Bound states of a waveguide link with two leads

· · · ← A · · ·
· · · · B C · ·
· · · · D E F ·
· · · · G H · ·
· · · · I J K L
M N O P Q R · ·
· S · T · U → ·

A to U are unit squares. Each arrow continues its row or column to infinity. With hard walls, bound the eigenvalues λₙ of −∇² below the continuum.

Bounds are rounded outwards (lower ones down, upper ones up). Gaps and binding energies come from the printed numbers.

The leads are 1 wide, so the continuum's edge is π² = 9.869604. Cutting off the leads and separating these pieces, with Neumann conditions on all sides that aren't entirely wall, can only lower any level that lies below the edge:

piece | size | hard on | levels/π²
A | 1×1 | right, top | (1/2)² + (1/2)² = 1/2; too high: (1/2)² + (3/2)² = 5/2
BC | 2×1 | left, right | (1/2)² + 0 = 1/4; too high: 1 + 0 = 1
DEGHIJ | 2×3 | left | (1/4)² + 0 = 1/16; (1/4)² + (1/3)² = 25/144; (1/4)² + (2/3)² = 73/144; (3/4)² + 0 = 9/16; (3/4)² + (1/3)² = 97/144; too high: (3/4)² + (2/3)² = 145/144
F | 1×1 | right, bottom, top | too high: (1/2)² + 1 = 5/4
KL | 2×1 | right, bottom, top | too high: (1/4)² + 1 = 17/16
M | 1×1 | left, bottom, top | too high: (1/2)² + 1 = 5/4
NS | 1×2 | bottom, top | 0 + (1/2)² = 1/4; too high: 0 + 1 = 1
O | 1×1 | bottom, top | too high: 0 + 1 = 1
PQR | 3×1 | right | (1/6)² + 0 = 1/36; (1/2)² + 0 = 1/4; (5/6)² + 0 = 25/36; too high: (1/6)² + 1 = 37/36
T | 1×1 | left, right, bottom | too high: 1 + (1/2)² = 5/4
U | 1×1 | left, bottom | (1/2)² + (1/2)² = 1/2; too high: (1/2)² + (3/2)² = 5/2

With twelve values below 1, at most twelve levels lie there. Hard walls around BCDEGHIJQR (2×5, with 29/100, 41/100, 61/100 and 89/100) prove at least four.

Cut each lead off. A hard wall at the cut raises the levels. A Robin wall with the coefficient κ = √(t − ε), where t is that lead's threshold, can only lower any level that lies below the energy ε. With ε at the edge, finite elements (Lehmann–Goerisch from below, Ritz from above) bracket the count:

lead kept, in widths | Robin levels ≥ | hard levels ≤ | count | time
0 | 2.587, 3.562, 5.477, 7.201, 7.705, 8.156, 8.216, 8.936, 9.329, 9.745, 11.72 | 2.591, 3.579, 5.562, 7.473, 7.990, 8.278, 8.820, 9.487, 10.71 | 8 to 10 | 0.7 s
1/2 | 2.589, 3.571, 5.526, 7.385, 7.851, 8.201, 8.622, 9.035, 9.523, 9.783, 11.50 | 2.590, 3.573, 5.534, 7.424, 7.913, 8.229, 8.769, 9.321, 10.03 | 8 to 10 | 0.8 s
3/2 | 2.589, 3.571, 5.529, 7.404, 7.880, 8.212, 8.702, 9.120, 9.608, 9.800, 10.82 | 2.590, 3.573, 5.531, 7.408, 7.885, 8.216, 8.721, 9.174, 9.750, 10.03 | 9 to 10 | 0.9 s

Putting ε at each level gives the lower bounds below, and trial tails that decay at the rate κ give the upper ones. Binding is the edge minus the upper bound.

n | κ | lower | upper | binding/edge | gap/binding
1 | 2.697 | 2.58939 | 2.58942 | 73.8% | 0.00041%
2 | 2.509 | 3.57202 | 3.57205 | 63.8% | 0.00048%
3 | 2.082 | 5.53006 | 5.53010 | 44.0% | 0.00092%
4 | 1.569 | 7.40604 | 7.40612 | 25.0% | 0.0032%
5 | 1.409 | 7.88293 | 7.88303 | 20.1% | 0.0050%
6 | 1.286 | 8.21439 | 8.21451 | 16.8% | 0.0073%
7 | 1.075 | 8.71158 | 8.71171 | 11.7% | 0.011%
8 | 0.851 | 9.14500 | 9.14515 | 7.34% | 0.021%
9 | 0.4559 | 9.66146 | 9.66166 | 2.11% | 0.096%
10 | 0.1899 | 9.83330 | 9.83349 | 0.37% | 0.53%

So exactly ten levels lie below the edge, and the hard walls miss one. The maps give the trial probabilities in percent (uncertified), with the sign of ψ, or ± where both signs matter.

n = 1, with under 1% in the leads:
 ·  ·  ·  · <1  ·  ·  ·
 ·  ·  ·  ·  3  3  ·  ·
 ·  ·  ·  · 11 14 <1  ·
 ·  ·  ·  · 16 18  ·  ·
 ·  ·  ·  · 12 16 <1 <1
<1 <1 <1 <1  3  4  ·  ·
 · <1  · <1  · <1  ·  ·

n = 2, with under 1% in the leads:
  ·   ·   ·   ·  <1   ·   ·   ·
  ·   ·   ·   ·  +8  +7   ·   ·
  ·   ·   ·   · +14 +19  +1   ·
  ·   ·   ·   ·  ±2  ±2   ·   ·
  ·   ·   ·   · −13 −16  −1  <1
 <1  <1  <1  <1  −8  −9   ·   ·
  ·  <1   ·  <1   ·  <1   ·   ·

n = 3, with under 1% in the leads:
  ·   ·   ·   ·  −1   ·   ·   ·
  ·   ·   ·   · −13 −10   ·   ·
  ·   ·   ·   ·  ±5  ±5  <1   ·
  ·   ·   ·   · +15 +15   ·   ·
  ·   ·   ·   ·  ±5  ±4  <1  <1
 <1  <1  <1  −1 −13 −12   ·   ·
  ·  <1   ·  <1   ·  −1   ·   ·

n = 4, with 1% in the leads:
  ·   ·   ·   ·  −4   ·   ·   ·
  ·   ·   ·   · −13  −5   ·   ·
  ·   ·   ·   ·  ±3  +7  +1   ·
  ·   ·   ·   ·  ±3  ±4   ·   ·
  ·   ·   ·   ·  ±3 −12  −2  <1
 <1  +1  +3 +17 +14  +3   ·   ·
  ·  <1   ·  +3   ·  +1   ·   ·

n = 5, with 2% in the leads:
  ·   ·   ·   ·  +3   ·   ·   ·
  ·   ·   ·   ·  +7  +1   ·   ·
  ·   ·   ·   ·  ±1  −6  −1   ·
  ·   ·   ·   ·  +2  ±1   ·   ·
  ·   ·   ·   ·  +3  ±2  <1  <1
 +2 +19  +9 +18  ±2  −9   ·   ·
  ·  +4   ·  +4   ·  −4   ·   ·

n = 6, with 1% in the leads:
  ·   ·   ·   ·  −1   ·   ·   ·
  ·   ·   ·   ·  −2  <1   ·   ·
  ·   ·   ·   ·  <1  +3  +1   ·
  ·   ·   ·   ·  −3  ±1   ·   ·
  ·   ·   ·   ·  −3  +5  +2  <1
 +6 +42  +5  −7  −4  +3   ·   ·
  ·  +9   ·  −1   ·  +1   ·   ·

n = 7, with 5% in the leads:
  ·   ·   ·   ·  −3   ·   ·   ·
  ·   ·   ·   ·  −3  +2   ·   ·
  ·   ·   ·   ·  −7 +14  +4   ·
  ·   ·   ·   · −11  ±2   ·   ·
  ·   ·   ·   ·  ±1 +11  +4  <1
 <1  −3  +1  +9  ±2  −7   ·   ·
  ·  −1   ·  +2   ·  −8   ·   ·

n = 8, with 12% in the leads:
  ·   ·   ·   ·  −6   ·   ·   ·
  ·   ·   ·   ·  −2  +1   ·   ·
  ·   ·   ·   ·  <1  +2  <1   ·
  ·   ·   ·   ·  ±1  −4   ·   ·
  ·   ·   ·   · +15  ±8  −4  <1
 <1  +2  −2 −12  +5  −6   ·   ·
  ·  <1   ·  −4   · −14   ·   ·

n = 9, with 30% in the leads (rounding makes the sum 98%):
  ·   ·   ·   · +20   ·   ·   ·
  ·   ·   ·   ·  ±5  ±1   ·   ·
  ·   ·   ·   · −13 +12  +5   ·
  ·   ·   ·   ·  −1  +3   ·   ·
  ·   ·   ·   ·  +1  −3  −2  <1
 <1  <1  <1  −1  +1  <1   ·   ·
  ·  <1   ·  <1   ·  <1   ·   ·

n = 10, with 50% in the leads:
  ·   ·   ·   ·  −2   ·   ·   ·
  ·   ·   ·   ·  ±1  +5   ·   ·
  ·   ·   ·   ·  −7  ±4  +1   ·
  ·   ·   ·   ·  ±4  ±1   ·   ·
  ·   ·   ·   ·  +5  ±4  −3  <1
 <1  <1  <1  <1  −1  ±2   ·   ·
  ·  <1   ·  <1   · +10   ·   ·